Weighted cluster bounds for the t–J model on a chain with four-rings, hexagons and six sites per cell at n = 5/6

Spin-½ electrons move on an infinite one-dimensional lattice with sites A, B, C, D, E and F in each cell, and the operators c are projected so that no site is doubly occupied. Each cell's bonds, with the far end's cell offset in brackets, are of four types:
  α: A–D, B–F, C–F, A–E(1)
  β: A–F
  γ: B–D, C–E(1)
  δ: C–E, D–B(1)
Each site has three bonds.

  H = Σ_bonds [−t T_ij + J(S_i·S_j − (1/4) n_i n_j)],

with T_ij = Σ_σ (c†_iσ c_jσ + h.c.), n_i = n_i↑ + n_i↓ and S_i the spin at i. Here t = 1 and J = 0.2. There are n = 5/6 electrons per site, or 5 per cell, and e is the ground-state energy per site. How well do clusters of 2 to 10 sites bound e from below?

Bounds are rounded outwards (lower ones down, upper ones up), and a tiny safety margin can shift even round values. Unless stated otherwise, gaps and percentages come from the printed numbers.

Single bonds. Sharing each site's terms equally among its bonds writes H − μ Σ n_i, with μ = 2.4, as a sum of two-site operators h.
  α, 4 per cell (1 = A, 2 = D): h = −T_12 + 0.2 S_1·S_2 − 0.05 n_1 n_2 − 0.8(n_1 + n_2). With N = 0 to 2 electrons the lowest levels are 0, −1.8 and −1.8.
  β, 1 per cell (1 = A, 2 = F): the same h as α.
  γ, 2 per cell (1 = B, 2 = D): the same h as α.
  δ, 2 per cell (1 = C, 2 = E): the same h as α.
A cell has ⟨Σ n_i⟩ = 5, so e ≥ [4 × (−1.8) − 1.8 + 2 × (−1.8) + 2 × (−1.8) + 2.4 × 5]/6 = −0.7000.

Upper bounds come from trial states. Uncorrelated sites, filled at random, have energy −5/96. A Fermi sea with one fixed spin direction on each site in a quadrupled cell (a net spin of 0.29 per site, densities that differ by up to 0.27 on equivalent sites) gives e ≤ −0.4300. Matrix-product states of bond dimension 16, 40 and 100 give e ≤ −0.4885, −0.5051 and −0.5085. A gap is the distance from a lower bound to −0.5085, relative to the energy −5/96 + 0.5085 ≈ 0.4564 gained over the uncorrelated sites.

Anderson's clusters. Averaging a ground state over the lattice's symmetries keeps its energy and gives equivalent terms equal means. The equivalent sites are A ~ F and B ~ C ~ D ~ E. So if a cluster operator h has the same total coefficient, for each type of term, as one cell of H − μ Σ n_i, then 6e − 5μ = ⟨h⟩, which is at least the lowest level λ of h over all sectors of particle number and Sᶻ. Each bound has its own best μ, and a cluster's means refer to a mixture of the lowest states of h with the right density. Several clusters (I, II, …) may share h, and then their λ add. In equal sharing, each of them counts once for every symmetric copy that it has per cell. The table gives the lower bound on e when each total is shared equally, and when the shares are optimized. Sites are named by position, so B1 is site B of cell 1.
row | sites | shape | bonds | largest sector | equal weights | optimized | gap | seconds
(a) | A0 B0 F0; B0 D0 B1; A0 D0 E1 | path; path; path | 1α 1β; 1γ 1δ; 2α | 6 | −0.7363 | −0.6626 | 34% | <0.1
(b) | A0 B0 D0 B1; A0 B0 C0 F0 | star; star | 1α 1γ 1δ; 2α 1β | 12 | −0.6794 | −0.6192 | 24% | <0.1
(c) | A0 B0 D0 F0 B1; A0 B0 C0 D0 F0 | 4-ring, one dangling site; 4-ring, one dangling site | 2α 1β 1γ 1δ; 3α 1β 1γ | 30 | −0.6639 | −0.5839 | 17% | 0.2
(d) | A0 B0 C0 E0 F0 E1 | 4-ring, two dangling sites | 3α 1β 1γ 1δ | 90 | −0.6612 | −0.5763 | 15% | 0.2
(e) | A0 B0 C0 D0 E0 F0 E1 | two 4-rings, one dangling site | 4α 1β 2γ 1δ | 210 | −0.6094 | −0.5590 | 11% | 0.4
(f) | A0 B0 C0 D0 F0 B1 C1 E1 | two 4-rings, two dangling sites | 4α 1β 2γ 2δ | 560 | −0.5749 | −0.5517 | 9.5% | 0.6
(g) | A0 B0 C0 D0 F0 B1 C1 E1 F1 | two 4-rings, 6-ring | 6α 1β 2γ 2δ | 1680 | −0.5639 | −0.5459 | 8.2% | 1
(h) | A0 B0 C0 D0 E0 F0 B1 C1 E1 | two 4-rings, three dangling sites | 4α 1β 2γ 3δ | 1680 | −0.5896 | −0.5429 | 7.5% | 3
(i) | A0 B0 C0 D0 F0 A1 B1 C1 E1 F1 | two 4-rings, 6-ring, one dangling site | 6α 2β 2γ 2δ | 4200 | −0.5788 | −0.5459 | 8.2% | 6
(j) | D0 A1 B1 C1 D1 E1 F1 B2 C2 E2 | two 4-rings, four dangling sites | 4α 1β 2γ 4δ | 4200 | −0.6096 | −0.5386 | 6.6% | 2
With equal weights (h), (i) and (j) each lose to some smaller cluster. Optimized, (e) with 7 sites beats every equal-weight row. At equal size, optimized (h) beats (g) and (j) beats (i) despite having fewer bonds.

Number the sites as listed, from 1. Row (a) has bonds α 23, β 13 in I, γ 12, δ 23 in II and α 12 13 in III. Its optimized weights, at μ = 2.63, round to
  h on I = −1.95 T_23 − T_13 + 0.2 S_2·S_3 + 0.2 S_1·S_3 − 0.16 n_2 n_3 − 0.05 n_1 n_3 − 0.9 n_1 − 2.59 n_3 − 1.7 n_2.
  h on II = −2 T_12 − 2 T_23 + 0.4 S_1·S_2 + 0.4 S_2·S_3 − 0.1 n_1 n_2 − 0.1 n_2 n_3 − 1.8 n_1 − 3.4 n_2 − 1.8 n_3.
  h on III = −2.05(T_12 + T_13)/2 + 0.6(S_1·S_2 + S_1·S_3)/2 − 0.04(n_1 n_2 + n_1 n_3)/2 − 1.77 n_1 − 1.82(n_2 + n_3)/2.
With 0, 1, 2, … electrons the lowest levels are about 0.00, −4.33, −5.597, −5.600 on I; 0.00, −5.54, −7.600, −7.600 on II; 0.00, −2.85, −3.924, −3.930 on III. The proved minima give e ≥ [−5.6001 − 7.6001 − 3.9301 + 2.63 × 5]/6 ≥ −0.6634. A separate certificate, not shown, has less rounded coefficients, and its own minima over all particle numbers give −0.6626.

Row (b) has bonds α 13, γ 23, δ 34 in I and α 24 34, β 14 in II. Its optimized weights, at μ = 2.51, round to
  h on I = −2 T_13 − 2 T_23 − 2 T_34 + 0.4 S_1·S_3 + 0.4 S_2·S_3 + 0.4 S_3·S_4 − 0.65 n_1 n_3 − 0.1 n_2 n_3 − 0.1 n_3 n_4 − 1.07 n_1 − 1.63 n_2 − 4.61 n_3 − 1.62 n_4.
  h on II = −2(T_24 + T_34)/2 − T_14 + 0.4(S_2·S_4 + S_3·S_4)/2 + 0.2 S_1·S_4 + 0.45(n_2 n_4 + n_3 n_4)/2 − 0.05 n_1 n_4 − 0.81 n_1 − 3.14 n_4 − 2.18(n_2 + n_3)/2.
The levels are about 0.00, −6.84, −9.18, −10.288, −10.280 on I; 0.00, −4.11, −5.35, −5.980, −5.980 on II. The proved minima give e ≥ [−10.2879 − 5.9802 + 2.51 × 5]/6 ≥ −0.6197. A separate certificate with less rounded coefficients gives −0.6192.

Row (d) has bonds α 16 25 35, β 15, γ 36, δ 34. Its optimized weights, at μ = 2.05, round to
  h = −1.67 T_16 − 0.77 T_25 − 1.56 T_35 − T_15 − 2 T_36 − 2 T_34 + 0.3 S_1·S_6 − 0.02 S_2·S_5 + 0.52 S_3·S_5 + 0.2 S_1·S_5 + 0.4 S_3·S_6 + 0.4 S_3·S_4 + 0.15 n_1 n_6 + 0.28 n_2 n_5 − 0.63 n_3 n_5 − 0.05 n_1 n_5 − 0.1 n_3 n_6 − 0.1 n_3 n_4 − 1.95 n_1 − 2.15 n_5 − 0.67 n_2 − 3.51 n_3 − 1.41 n_4 − 2.61 n_6.
The levels are about 0.00, −6.40, −10.59, −12.70, −13.59, −13.708, −13.55. The proved minimum gives e ≥ [−13.7084 + 2.05 × 5]/6 = −0.5764. A separate certificate with less rounded coefficients gives −0.5763.

Row (g) has bonds α 14 18 25 35 69 79, β 15, γ 24 38, δ 46 78. In its certificate, at μ = 1.94, h is the sum over rows of the coefficient times the average of the operators.
operators | equal share | mean at equal shares (uncertified) | optimized coefficient, rounded
T_ij on α bonds, total −4:
  T_14, T_18 | 1/3 | 0.29 | −2.07
  T_25, T_35 | 1/3 | 0.21 | −1.45
  T_69, T_79 | 1/3 | 0.20 | −0.48
S_i·S_j on α bonds, total 0.8:
  S_1·S_4, S_1·S_8 | 1/3 | −0.15 | 0.66
  S_2·S_5, S_3·S_5 | 1/3 | −0.30 | 0.02
  S_6·S_9, S_7·S_9 | 1/3 | −0.32 | 0.12
n_i n_j on α bonds, total −0.2:
  n_1 n_4, n_1 n_8 | 1/3 | 0.61 | 0
  n_2 n_5, n_3 n_5 | 1/3 | 0.73 | −0.53
  n_6 n_9, n_7 n_9 | 1/3 | 0.76 | 0.33
n_i on A and F, total −3.88:
  n_1 | 1/3 | 0.85 | −2.01
  n_5 | 1/3 | 0.87 | −1.23
  n_9 | 1/3 | 0.92 | −0.64
n_i on B, C, D and E, total −7.76:
  n_2, n_3 | 1/3 | 0.85 | −1.65
  n_4, n_8 | 1/3 | 0.74 | −4.07
  n_6, n_7 | 1/3 | 0.84 | −2.04
The terms that leave no choice add −T_15 − 2(T_24 + T_38)/2 − 2(T_46 + T_78)/2 + 0.2 S_1·S_5 − 0.05 n_1 n_5 + 0.4(S_2·S_4 + S_3·S_8)/2 − 0.1(n_2 n_4 + n_3 n_8)/2 + 0.4(S_4·S_6 + S_7·S_8)/2 − 0.1(n_4 n_6 + n_7 n_8)/2.
The levels are about 0.00, −4.14, −7.40, −9.65, −11.01, −12.07, −12.72, −12.974, −12.977, −12.81. The proved minimum gives e ≥ [−12.9766 + 1.94 × 5]/6 = −0.5461. A separate certificate with less rounded coefficients gives −0.5459. Equal weights let ⟨S_1·S_4⟩ exceed ⟨S_6·S_9⟩ by 0.17, and the optimum brings both to about −0.22.

Reweighting (g) gains 0.0180, or 32% of its gap at equal weights. By the unrounded bounds of separate runs, reweighting only n_i gives 50% of that gain, only S_i·S_j gives 37%, only n_i n_j gives 22% and only T_ij gives 6%. Reweighting all but n_i gives 78%, all but S_i·S_j gives 74%, all but n_i n_j gives 99% and all but T_ij gives 80%.

The gap 0.0374 of (g) splits among the terms of H by the difference of their uncertified means:
term | coefficient per site | mean in the bound | in the best trial state | part of the gap
T_ij on α bonds | −2/3 | 0.255 | 0.264 | −0.006
T_ij on β bonds | −1/6 | 0.196 | 0.213 | −0.003
T_ij on γ bonds | −1/3 | 0.338 | 0.275 | 0.021
T_ij on δ bonds | −1/3 | 0.355 | 0.294 | 0.020
S_i·S_j on α bonds | 2/15 | −0.218 | −0.228 | −0.001
S_i·S_j on γ bonds | 1/15 | −0.168 | −0.131 | 0.002
S_i·S_j on δ bonds | 1/15 | −0.279 | −0.220 | 0.004
Five smaller terms, not listed, make up −0.0001.

Result: −0.5386 ≤ e ≤ −0.5085, a gap of 6.6%. The lower bound comes from row (j), by a separate certificate that is not shown. The best mean-field energy found, −0.4300, is too high by 0.0785 to 0.1086.